What an optimal T2′ certificate looks like

Example 1: dinitrogen trioxide with its O1–N2–N3–O4 dihedral at 120°, in 6-31G

Dinitrogen trioxide (N₂O₃, SMILES O=N[N+](=O)[O-], with its heavy atoms numbered from the left), turned about its N2–N3 bond so that the dihedral O1–N2–N3–O4 is 120° (from 180°). Its nuclei are fixed at these points, in Å:
O1 0.371 0.059 −1.681
N2 −0.293 0.623 −0.913
N3 −0.08 −0.07 0.574
O4 0.336 0.672 1.392
O5 −0.381 −1.214 0.584
We keep 28 electrons in 40 localized RHF/6-31G orbitals, and freeze 10 core electrons. Filled in Hartree–Fock: 1 = sp(O1), 2 = p(O1), 3 = σ(O1–N2), 4 = π(O1–N2), 5 = sp(N2), 6 = σ(N2–N3), 7 = σ(N3–O4), 8 = π(N3–O4), 9 = σ(N3–O5), 10 = π(N3–O5), 11 = s(O4), 12 = p(O4), 13 = s(O5), 14 = p(O5). Empty: 15 = σ*(O1–N2), 16 = π*(O1–N2), 17 = σ*(N2–N3), 18 = σ*(N3–O4), 19 = π*(O4–N3–O5), 20 = σ*(N3–O5). Outer (empty, and beyond the valence shells): 21–24 = s, px, py, pz on O1; 25–28 = s, px, py, pz on N2; 29–32 = s, px, py, pz on N3; 33–36 = s, px, py, pz on O4; 37–40 = s, px, py, pz on O5.

H is the Hamiltonian in these orbitals, defined by its integrals rounded to doubles, and E₀ is its lowest singlet energy, in this finite basis and not the continuum. Energies are in millihartree, measured from the Hartree–Fock energy, rounded to −333.01831 hartree. Hartree–Fock means the solution that our iterations reach, which need not be the lowest. Bounds are proved, rounding errors included, and other numbers are only computed. The bounds are rounded outwards, and the windows between them come from the printed numbers. A solve can stop short of its optimum, usually by under 0.1 millihartree, so two solves of the same program can differ slightly.

A lower bound L comes from a semidefinite program that writes H − L as a sum of squares, plus terms that vanish at this electron number and spin. The P, Q and G conditions supply the squares O†O in which O is a sum of terms a_p a_q (P), of terms a†_p a†_q (Q), or of terms a†_p a_q and a constant (G). The T2′ condition supplies (C + u)†(C + u) + (C + v)(C + v)†, whose three-body parts cancel. Here C is a sum of cubic terms a†_p a_q a_r, and u and v are sums of single annihilators. We use the doublet part of T2′, in which C has spin ½ and is a sum of terms E_pq a_r, where E_pq = a†_p↑ a_q↑ + a†_p↓ a_q↓. The dual program minimizes the energy over one- and two-electron density matrices that give the vanishing terms a zero mean and no allowed square a negative one. No real state need have these relaxed density matrices. A square's mean is a quadratic form in its coefficients, so each condition says that this form's matrix has no negative eigenvalue. To write it, we normal-order the terms with respect to Hartree–Fock, and count distinct products of spin-orbital operators as orthonormal.

An upper bound comes from a trial state, for which we try two or more choices of orbitals and starting point, suggested by a rough solve with T2′, and keep the most promising. Apart from the bound, we compute the state's second-order perturbation correction, from a random sample of its terms if there are too many to sum. After the rough solve, each solve starts near the trial state's density matrices or from an earlier solution, so a relaxed value that hardly affects the lower bound can stay too close to the trial state's.

A selected-CI trial state of about 500,000 determinants in localized orbitals gives E₀ ≤ −620.4, and second-order perturbation theory would lower its energy by 44.7. P, Q and G give E₀ ≥ −879.6, so the window between the bounds is 259.2 wide. Adding T2′ gives E₀ ≥ −678.7, a window of 58.3.

Where the energy is. The pair energy of two occupied orbitals is the mean of the terms of H that move an electron from each into the empty orbitals.
pair (a selection) | in the trial state | relaxed, with P, Q and G | relaxed, with T2′ too
2,4: p(O1), π(O1–N2) | −20.7 | −27.9 | −23.9
3,4: σ(O1–N2), π(O1–N2) | −27.5 | −31.5 | −29.6
4,4: π(O1–N2), π(O1–N2) | −35.2 | −35.1 | −35.2
6,6: σ(N2–N3), σ(N2–N3) | −23.5 | −31.4 | −24.5
8,8: π(N3–O4), π(N3–O4) | −22.5 | −27.7 | −23.5
8,12: π(N3–O4), p(O4) | −18.6 | −25.5 | −21.7
9,10: σ(N3–O5), π(N3–O5) | −23.8 | −29.4 | −25.6

Where the slack is. The certificate isn't unique, since a conserved quantity such as N̂ times an annihilator can be moved between C and u and v. We move all of those out of C, which makes its coefficients traceless. A block's weight is the sum of its squared coefficients, its rank counts its orthogonal squares that weigh over 1 millihartree, and its slack is the mean of its squares in the trial state. The slacks add up to the window, apart from rounding. A spin multiplet of squares counts once in the rank, and in full in the weight. With T2′, the ranks can depend on how many squares our solver starts with, and need not be what the optimum requires. With P, Q and G alone:
block | rank | weight | slack
singlet P | 311 | 15000 | 17.53
triplet P | 217 | 39000 | 16.45
singlet Q | 64 | 5700 | 22.82
triplet Q | 25 | 3200 | 9.56
singlet G | 361 | 59000 | 156.34
triplet G | 213 | 21000 | 36.40
With T2′:
block | rank | weight | slack
singlet P | 85 | 5100 | 0.33
triplet P | 51 | 2500 | 0.02
singlet Q | 16 | 1800 | 0.74
triplet Q | 0 | under 1 | 0.00
singlet G | 35 | 6400 | 10.72
triplet G | 9 | 190 | 0.01
T2′ | 42 | 71000 | 46.36

Dressed annihilators. The Hartree–Fock state is annihilated by a_s if s is empty and by a†_s if s is filled. So call a_s the leading term of s, in u if s is empty and in v if it is filled. Let Z be the Gram matrix of the T2′ squares' coefficients, shared equally between the two spins, and let W be its block on the leading terms. Column s of Z W⁻¹ defines a square τ_s with the coefficient 1 on the leading term of s and 0 on the other leading terms. Here W is nearly singular, so in forming the τ_s we don't count the leading term of 2. With no repulsion, W could be f − μ on the empty orbitals and μ − f on the filled ones, for the Fock matrix f and a Fermi level μ. The table compares them, for the valence orbitals and one outer orbital of each type. It then gives, in thousandths, the trial state's mean of the leading term's square alone (n_s or 1 − n_s, for one spin), its mean of τ_s, and the mean of τ_s at the relaxed density matrices of P, Q and G, where a negative value is a violation. We start the solver with each W_ss near |f_ss − μ|. We stop it once the bound has settled, so a W_ss that hardly affects the bound can still be well off its optimal value.
orbital (a selection) | f_ss | W_ss | leading term alone | τ_s | τ_s, relaxed
1 sp(O1) | −1051 | 508 | 7.2 | 1.19 | −7.5
2 p(O1) | −693 | 200 | 14.7 | – | –
3 σ(O1–N2) | −1499 | 936 | 11.1 | 1.10 | −6.5
4 π(O1–N2) | −713 | 279 | 42.6 | 2.62 | −18.9
5 sp(N2) | −840 | 309 | 12.8 | 2.72 | −21.6
6 σ(N2–N3) | −938 | 440 | 26.5 | 3.66 | −26.4
7 σ(N3–O4) | −1400 | 861 | 12.1 | 1.51 | −9.2
8 π(N3–O4) | −643 | 203 | 31.8 | 4.31 | −17.5
9 σ(N3–O5) | −1392 | 854 | 12.3 | 1.55 | −9.6
10 π(N3–O5) | −640 | 200 | 31.5 | 4.43 | −17.8
11 s(O4) | −1002 | 475 | 7.0 | 1.37 | −7.7
12 p(O4) | −595 | 121 | 13.4 | 6.65 | −22.2
13 s(O5) | −1003 | 476 | 7.1 | 1.36 | −7.8
14 p(O5) | −594 | 118 | 13.6 | 6.84 | −18.9
15 σ*(O1–N2) | 668 | 599 | 13.2 | 1.41 | −9.3
16 π*(O1–N2) | 42 | 38 | 43.7 | 9.27 | 27.7
17 σ*(N2–N3) | 163 | 185 | 45.1 | 7.72 | −45.7
18 σ*(N3–O4) | 689 | 603 | 14.4 | 1.93 | −12.2
19 π*(O4–N3–O5) | 94 | 106 | 53.8 | 5.36 | −19.0
20 σ*(N3–O5) | 683 | 598 | 14.6 | 1.92 | −12.2
21 outer s(O1) | 1597 | 1506 | 3.1 | 0.37 | −0.9
22 outer px(O1) | 1123 | 1037 | 2.7 | 0.51 | −1.3
25 outer s(N2) | 1139 | 1093 | 3.1 | 0.53 | −1.3
26 outer px(N2) | 831 | 793 | 1.9 | 0.59 | −1.4

Off the diagonal:
orbitals (a selection) | f_st | W_st
9,13 (occupied) | −329 | 282
7,11 (occupied) | −328 | 282
1,3 (occupied) | −318 | 280
3,5 (occupied) | −202 | 179
31,37 (empty) | 192 | 197
37,39 (empty) | 190 | 199
20,39 (empty) | 183 | 131
21,25 (empty) | −176 | −170

Double excitations. If the state has the amplitude t on the excitation i↑ j↓ → a↑ b↓, then to first order τ_a needs the term −t E_bj a_i and τ_i the term t E_jb a_a, in order to vanish on it. First-order perturbation theory with the diagonal of f gives t = −(ai|bj)/Δ, where Δ = f_aa + f_bb − f_ii − f_jj. The trial state's counterpart is ⟨a†_a↑ a†_b↓ a_j↓ a_i↑⟩.
i,j → a,b (a selection) | (ai|bj) | Δ | first-order t | trial state | coefficient in τ_a | in τ_i
1,1 → 16,16: sp(O1), sp(O1) → π*(O1–N2), π*(O1–N2) | 65 | 2186 | −0.030 | −0.028 | 0.024 | −0.050
2,2 → 17,17: p(O1), p(O1) → σ*(N2–N3), σ*(N2–N3) | 53 | 1712 | −0.031 | −0.031 | 0.041 | –
2,6 → 17,17: p(O1), σ(N2–N3) → σ*(N2–N3), σ*(N2–N3) | −9 | 1957 | 0.005 | 0.025 | −0.034 | –
3,3 → 15,15: σ(O1–N2), σ(O1–N2) → σ*(O1–N2), σ*(O1–N2) | 200 | 4334 | −0.046 | −0.052 | 0.049 | −0.055
3,4 → 15,16: σ(O1–N2), π(O1–N2) → σ*(O1–N2), π*(O1–N2) | 153 | 2922 | −0.052 | −0.047 | 0.050 | −0.058
4,2 → 16,17: π(O1–N2), p(O1) → π*(O1–N2), σ*(N2–N3) | −77 | 1611 | 0.048 | 0.040 | −0.027 | 0.051
4,4 → 16,16: π(O1–N2), π(O1–N2) → π*(O1–N2), π*(O1–N2) | 197 | 1510 | −0.130 | −0.158 | 0.108 | −0.167
5,5 → 16,16: sp(N2), sp(N2) → π*(O1–N2), π*(O1–N2) | 72 | 1764 | −0.041 | −0.050 | 0.061 | −0.073
5,5 → 17,17: sp(N2), sp(N2) → σ*(N2–N3), σ*(N2–N3) | 55 | 2006 | −0.027 | −0.032 | 0.041 | −0.044
5,6 → 17,17: sp(N2), σ(N2–N3) → σ*(N2–N3), σ*(N2–N3) | −11 | 2104 | 0.005 | 0.024 | −0.037 | 0.005
6,6 → 17,17: σ(N2–N3), σ(N2–N3) → σ*(N2–N3), σ*(N2–N3) | 175 | 2202 | −0.079 | −0.112 | 0.121 | −0.096
6,12 → 17,17: σ(N2–N3), p(O4) → σ*(N2–N3), σ*(N2–N3) | −17 | 1859 | 0.009 | 0.026 | −0.039 | 0.024
6,14 → 17,17: σ(N2–N3), p(O5) → σ*(N2–N3), σ*(N2–N3) | 18 | 1858 | −0.010 | −0.027 | 0.040 | −0.027
7,7 → 18,18: σ(N3–O4), σ(N3–O4) → σ*(N3–O4), σ*(N3–O4) | 200 | 4178 | −0.048 | −0.054 | 0.050 | −0.057
7,8 → 18,19: σ(N3–O4), π(N3–O4) → σ*(N3–O4), π*(O4–N3–O5) | −131 | 2826 | 0.046 | 0.044 | −0.042 | 0.052
8,10 → 19,19: π(N3–O4), π(N3–O5) → π*(O4–N3–O5), π*(O4–N3–O5) | −9 | 1471 | 0.006 | 0.036 | −0.045 | 0.051
9,9 → 20,20: σ(N3–O5), σ(N3–O5) → σ*(N3–O5), σ*(N3–O5) | 200 | 4150 | −0.048 | −0.054 | 0.050 | −0.057
10,9 → 19,20: π(N3–O5), σ(N3–O5) → π*(O4–N3–O5), σ*(N3–O5) | −130 | 2809 | 0.046 | 0.044 | −0.048 | 0.057
10,10 → 19,19: π(N3–O5), π(N3–O5) → π*(O4–N3–O5), π*(O4–N3–O5) | 145 | 1468 | −0.099 | −0.111 | 0.111 | −0.154
14,14 → 40,40: p(O5), p(O5) → outer pz(O5), outer pz(O5) | 130 | 3600 | −0.036 | −0.038 | 0.041 | −0.013

Other terms. These are the largest coefficients of E_pq a_r in some of the τ_s. Before each we give the integral (sr|pq), to which its product with a†_s contributes.

τ_6, led by σ(N2–N3):
p,q,r | (sr|pq) | coefficient
5,5,17: sp(N2), sp(N2), σ*(N2–N3) | 145 | −0.17
21,21,2: outer s(O1), outer s(O1), p(O1) | 7 | −0.17
23,23,2: outer py(O1), outer py(O1), p(O1) | 4 | −0.17
1,1,2: sp(O1), sp(O1), p(O1) | −3 | −0.16
24,24,2: outer pz(O1), outer pz(O1), p(O1) | 2 | −0.16
22,22,2: outer px(O1), outer px(O1), p(O1) | 5 | −0.16
25,25,17: outer s(N2), outer s(N2), σ*(N2–N3) | 84 | −0.13
2,2,2: p(O1), p(O1), p(O1) | 5 | −0.13

τ_20, led by σ*(N3–O5):
p,q,r | (sr|pq) | coefficient
13,13,13: s(O5), s(O5), s(O5) | 64 | 0.12
9,9,20: σ(N3–O5), σ(N3–O5), σ*(N3–O5) | 805 | 0.09
39,39,13: outer py(O5), outer py(O5), s(O5) | 36 | 0.07
20,20,20: σ*(N3–O5), σ*(N3–O5), σ*(N3–O5) | 780 | 0.06
13,13,9: s(O5), s(O5), σ(N3–O5) | −159 | −0.06
14,14,20: p(O5), p(O5), σ*(N3–O5) | 629 | 0.06
13,13,20: s(O5), s(O5), σ*(N3–O5) | 603 | 0.05
14,14,9: p(O5), p(O5), σ(N3–O5) | −148 | −0.05

How the squares rebuild H. The term a†_s↑ a†_p↓ a_q↓ a_r↑ has the coefficient (sr|pq) in H. The T2′ squares supply it through products of a cubic term with a single operator from u or v, which can carry any of the four indices, and through products of two cubic terms. Up to rounding, the parts in each row add up to the integral.
integral (a selection) | value | single s | single r | single p | single q | two cubic terms | P | Q and G
(3,15|3,15) | 200 | 46 | 32 | 46 | 32 | 0 | 0 | 43
(9,20|9,20) | 200 | 45 | 32 | 45 | 32 | 1 | 1 | 44
(9,20|39,20) | −65 | −34 | 8 | −15 | 5 | −1 | 1 | −28
(10,13|37,38) | 70 | 18 | 14 | 32 | −2 | 8 | 0 | 0
(11,12|11,12) | 123 | 20 | 6 | 20 | 6 | 0 | 0 | 72
(13,14|13,14) | 123 | 19 | 6 | 19 | 6 | 0 | 0 | 73
(13,14|37,40) | 86 | 34 | 11 | 6 | 25 | 10 | 0 | 0
(14,40|20,39) | −67 | −2 | −25 | 0 | −25 | −1 | −1 | −13
(29,30|29,30) | 108 | 2 | −2 | 2 | −2 | 15 | 91 | 2
(37,40|37,40) | 85 | 2 | 16 | 2 | 16 | 20 | 27 | 0

Example 2: [H₂N···H···OOH]⁻ with H1 1.24 Å from N and 1.19 Å from O5 (singlet), in 6-31G*

The definitions and methods carry over from above, with every symbol now referring to this example.

The reacting complex [H₂N···H···OOH]⁻, with H1 1.24 Å from N and 1.19 Å from O5, in a straight line. Its nuclei are fixed at these points, in Å:
H1 −0.021 0.308 −0.55
N −0.079 −0.024 −1.744
H3 −0.024 0.82 −2.3
H4 0.742 −0.58 −1.948
O5 0.034 0.626 0.595
O6 −0.052 −0.628 1.257
H7 −0.006 −0.369 2.186
We keep 22 electrons in 47 localized RHF/6-31G* orbitals, and freeze 6 core electrons. Filled in Hartree–Fock: 1 = σ(H1–N), 2 = σ(H1–O5), 3 = sp(N), 4 = σ(N–H3), 5 = σ(N–H4), 6 = sp(O5), 7 = p(O5), 8 = σ(O5–O6), 9 = sp(O6), 10 = p(O6), 11 = σ(O6–H7). Empty: 12 = σ*(N–H1–O5), 13 = σ*(N–H3), 14 = σ*(N–H4), 15 = σ*(O5–O6), 16 = σ*(O6–H7). Outer (empty, and beyond the valence shells): 17 = s on H1; 18–26 = s, px, py, pz, dxy, dyz, dz², dxz, dx²−y² on N; 27 = s on H3; 28 = s on H4; 29–37 = s, px, py, pz, dxy, dyz, dz², dxz, dx²−y² on O5; 38–46 = s, px, py, pz, dxy, dyz, dz², dxz, dx²−y² on O6; 47 = s on H7.

Energies are in millihartree, measured from the Hartree–Fock energy, rounded to −206.30422 hartree.

A selected-CI trial state of about 500,000 determinants in localized orbitals gives E₀ ≤ −545.6, and second-order perturbation theory would lower its energy by 29.5. P, Q and G give E₀ ≥ −737.4, so the window between the bounds is 191.8 wide. Adding T2′ gives E₀ ≥ −579.5, a window of 33.9.

Where the energy is.
pair (a selection) | in the trial state | relaxed, with P, Q and G | relaxed, with T2′ too
1,1: σ(H1–N), σ(H1–N) | −18.4 | −28.8 | −19.9
2,2: σ(H1–O5), σ(H1–O5) | −17.5 | −29.5 | −19.0
2,7: σ(H1–O5), p(O5) | −21.4 | −27.5 | −23.5
5,5: σ(N–H4), σ(N–H4) | −21.7 | −30.3 | −23.0
6,6: sp(O5), sp(O5) | −16.8 | −28.3 | −18.3
8,8: σ(O5–O6), σ(O5–O6) | −31.7 | −41.3 | −33.0
9,9: sp(O6), sp(O6) | −16.3 | −27.3 | −17.7
11,11: σ(O6–H7), σ(O6–H7) | −22.9 | −32.8 | −24.1

Where the slack is. With P, Q and G alone:
block | rank | weight | slack
singlet P | 608 | 46000 | 30.32
triplet P | 489 | 96000 | 22.41
singlet Q | 33 | 3300 | 10.67
triplet Q | 4 | 380 | 1.75
singlet G | 354 | 86000 | 95.60
triplet G | 229 | 41000 | 30.94
With T2′:
block | rank | weight | slack
singlet P | 121 | 7900 | 0.32
triplet P | 81 | 4800 | 0.02
singlet Q | 2 | 150 | 0.06
triplet Q | 0 | under 1 | 0.00
singlet G | 24 | 6200 | 4.78
triplet G | 7 | 86 | 0.00
T2′ | 51 | 120000 | 28.70

Dressed annihilators. Here W is nearly singular, so in forming the τ_s we don't count the leading term of 16.
orbital (a selection) | f_ss | W_ss | leading term alone | τ_s | τ_s, relaxed
1 σ(H1–N) | −370 | 397 | 13.8 | 1.25 | −3.2
2 σ(H1–O5) | −563 | 535 | 12.5 | 1.22 | −3.7
3 sp(N) | −194 | 237 | 13.5 | 1.07 | 2.0
4 σ(N–H3) | −504 | 560 | 14.5 | 0.88 | −7.4
5 σ(N–H4) | −504 | 558 | 14.5 | 0.89 | −7.4
6 sp(O5) | −561 | 529 | 11.5 | 1.01 | −4.3
7 p(O5) | −217 | 203 | 13.3 | 1.08 | 8.7
8 σ(O5–O6) | −589 | 609 | 28.5 | 1.41 | −15.2
9 sp(O6) | −610 | 592 | 11.4 | 0.93 | −6.9
10 p(O6) | −278 | 280 | 13.0 | 0.92 | 1.2
11 σ(O6–H7) | −737 | 763 | 14.6 | 0.72 | −8.2
12 σ*(N–H1–O5) | 983 | 469 | 13.3 | 1.07 | −10.2
13 σ*(N–H3) | 883 | 378 | 11.9 | 0.91 | −0.7
14 σ*(N–H4) | 884 | 378 | 11.8 | 0.91 | −0.8
15 σ*(O5–O6) | 648 | 86 | 29.9 | 2.24 | −3.2
16 σ*(O6–H7) | 766 | 252 | 12.9 | – | –
17 outer s(H1) | 1224 | 749 | 0.9 | 0.23 | −0.1
18 outer s(N) | 1929 | 1385 | 1.9 | 0.22 | −0.3
19 outer px(N) | 1281 | 779 | 5.2 | 0.40 | −0.8
22 outer dxy(N) | 2517 | 1962 | 1.9 | 0.19 | −0.8
29 outer s(O5) | 2353 | 1747 | 3.0 | 0.22 | −0.7
30 outer px(O5) | 1499 | 951 | 8.0 | 0.40 | −1.6
33 outer dxy(O5) | 2510 | 1930 | 2.1 | 0.19 | −1.5

Off the diagonal:
orbitals (a selection) | f_st | W_st
2,6 (occupied) | −285 | 256
9,11 (occupied) | −280 | 248
8,9 (occupied) | −205 | 173
6,8 (occupied) | −198 | 168
44,47 (empty) | 449 | 425
13,27 (empty) | 437 | 376
14,28 (empty) | 436 | 375
16,47 (empty) | 424 | 351

Double excitations.
i,j → a,b (a selection) | (ai|bj) | Δ | first-order t | trial state | coefficient in τ_a | in τ_i
1,1 → 12,12: σ(H1–N), σ(H1–N) → σ*(N–H1–O5), σ*(N–H1–O5) | 125 | 2706 | −0.046 | −0.055 | 0.053 | −0.059
2,2 → 12,12: σ(H1–O5), σ(H1–O5) → σ*(N–H1–O5), σ*(N–H1–O5) | 113 | 3092 | −0.037 | −0.043 | 0.047 | −0.045
3,3 → 19,19: sp(N), sp(N) → outer px(N), outer px(N) | 84 | 2950 | −0.028 | −0.034 | 0.037 | −0.023
4,4 → 13,13: σ(N–H3), σ(N–H3) → σ*(N–H3), σ*(N–H3) | 170 | 2774 | −0.061 | −0.079 | 0.074 | −0.070
4,4 → 27,27: σ(N–H3), σ(N–H3) → outer s(H3), outer s(H3) | 76 | 3428 | −0.022 | −0.025 | 0.029 | −0.022
5,5 → 14,14: σ(N–H4), σ(N–H4) → σ*(N–H4), σ*(N–H4) | 170 | 2776 | −0.061 | −0.079 | 0.074 | −0.070
6,6 → 15,15: sp(O5), sp(O5) → σ*(O5–O6), σ*(O5–O6) | 63 | 2418 | −0.026 | −0.032 | 0.032 | −0.049
7,7 → 15,15: p(O5), p(O5) → σ*(O5–O6), σ*(O5–O6) | 30 | 1730 | −0.017 | −0.026 | 0.032 | −0.049
7,7 → 30,30: p(O5), p(O5) → outer px(O5), outer px(O5) | 156 | 3432 | −0.045 | −0.050 | 0.053 | −0.030
8,7 → 15,30: σ(O5–O6), p(O5) → σ*(O5–O6), outer px(O5) | −85 | 2953 | 0.029 | 0.026 | −0.026 | 0.029
8,8 → 15,15: σ(O5–O6), σ(O5–O6) → σ*(O5–O6), σ*(O5–O6) | 215 | 2474 | −0.087 | −0.114 | 0.112 | −0.117
8,10 → 15,39: σ(O5–O6), p(O6) → σ*(O5–O6), outer px(O6) | 89 | 2952 | −0.030 | −0.027 | 0.032 | −0.031
10,10 → 39,39: p(O6), p(O6) → outer px(O6), outer px(O6) | 155 | 3430 | −0.045 | −0.049 | 0.053 | −0.033
11,10 → 16,39: σ(O6–H7), p(O6) → σ*(O6–H7), outer px(O6) | −99 | 3218 | 0.031 | 0.029 | – | 0.027
11,11 → 16,16: σ(O6–H7), σ(O6–H7) → σ*(O6–H7), σ*(O6–H7) | 183 | 3006 | −0.061 | −0.078 | – | −0.070

Other terms.

τ_4, led by σ(N–H3):
p,q,r | (sr|pq) | coefficient
27,27,4: outer s(H3), outer s(H3), σ(N–H3) | 518 | −0.18
13,13,4: σ*(N–H3), σ*(N–H3), σ(N–H3) | 671 | −0.15
27,27,13: outer s(H3), outer s(H3), σ*(N–H3) | −104 | 0.14
27,13,27: outer s(H3), σ*(N–H3), outer s(H3) | −77 | 0.13
4,4,4: σ(N–H3), σ(N–H3), σ(N–H3) | 738 | −0.11
13,23,4: σ*(N–H3), outer dyz(N), σ(N–H3) | −61 | 0.09
13,4,13: σ*(N–H3), σ(N–H3), σ*(N–H3) | 170 | −0.08
13,27,4: σ*(N–H3), outer s(H3), σ(N–H3) | 145 | −0.08

τ_5, led by σ(N–H4):
p,q,r | (sr|pq) | coefficient
28,28,5: outer s(H4), outer s(H4), σ(N–H4) | 517 | −0.18
14,14,5: σ*(N–H4), σ*(N–H4), σ(N–H4) | 672 | −0.15
28,28,14: outer s(H4), outer s(H4), σ*(N–H4) | −104 | 0.14
28,14,28: outer s(H4), σ*(N–H4), outer s(H4) | −77 | 0.13
5,5,5: σ(N–H4), σ(N–H4), σ(N–H4) | 740 | −0.11
14,22,5: σ*(N–H4), outer dxy(N), σ(N–H4) | −57 | 0.08
14,28,5: σ*(N–H4), outer s(H4), σ(N–H4) | 145 | −0.08
14,5,14: σ*(N–H4), σ(N–H4), σ*(N–H4) | 170 | −0.08

How the squares rebuild H.
integral (a selection) | value | single s | single r | single p | single q | two cubic terms | P | Q and G
(6,7|6,7) | 102 | 37 | 8 | 37 | 8 | 0 | 1 | 11
(6,7|29,30) | 81 | 29 | 17 | 5 | 11 | 17 | 0 | 2
(8,15|8,15) | 215 | 63 | 12 | 63 | 12 | 26 | 2 | 37
(9,10|9,10) | 106 | 38 | 10 | 38 | 10 | −1 | 1 | 10
(11,16|11,16) | 183 | 49 | 25 | 49 | 25 | 0 | 10 | 26
(11,16|41,16) | −84 | −20 | −2 | −19 | 0 | −11 | −4 | −27
(14,28|14,28) | 92 | −2 | 12 | −2 | 12 | −8 | 80 | 0
(16,47|16,47) | 104 | −2 | 20 | −2 | 20 | −8 | 75 | 1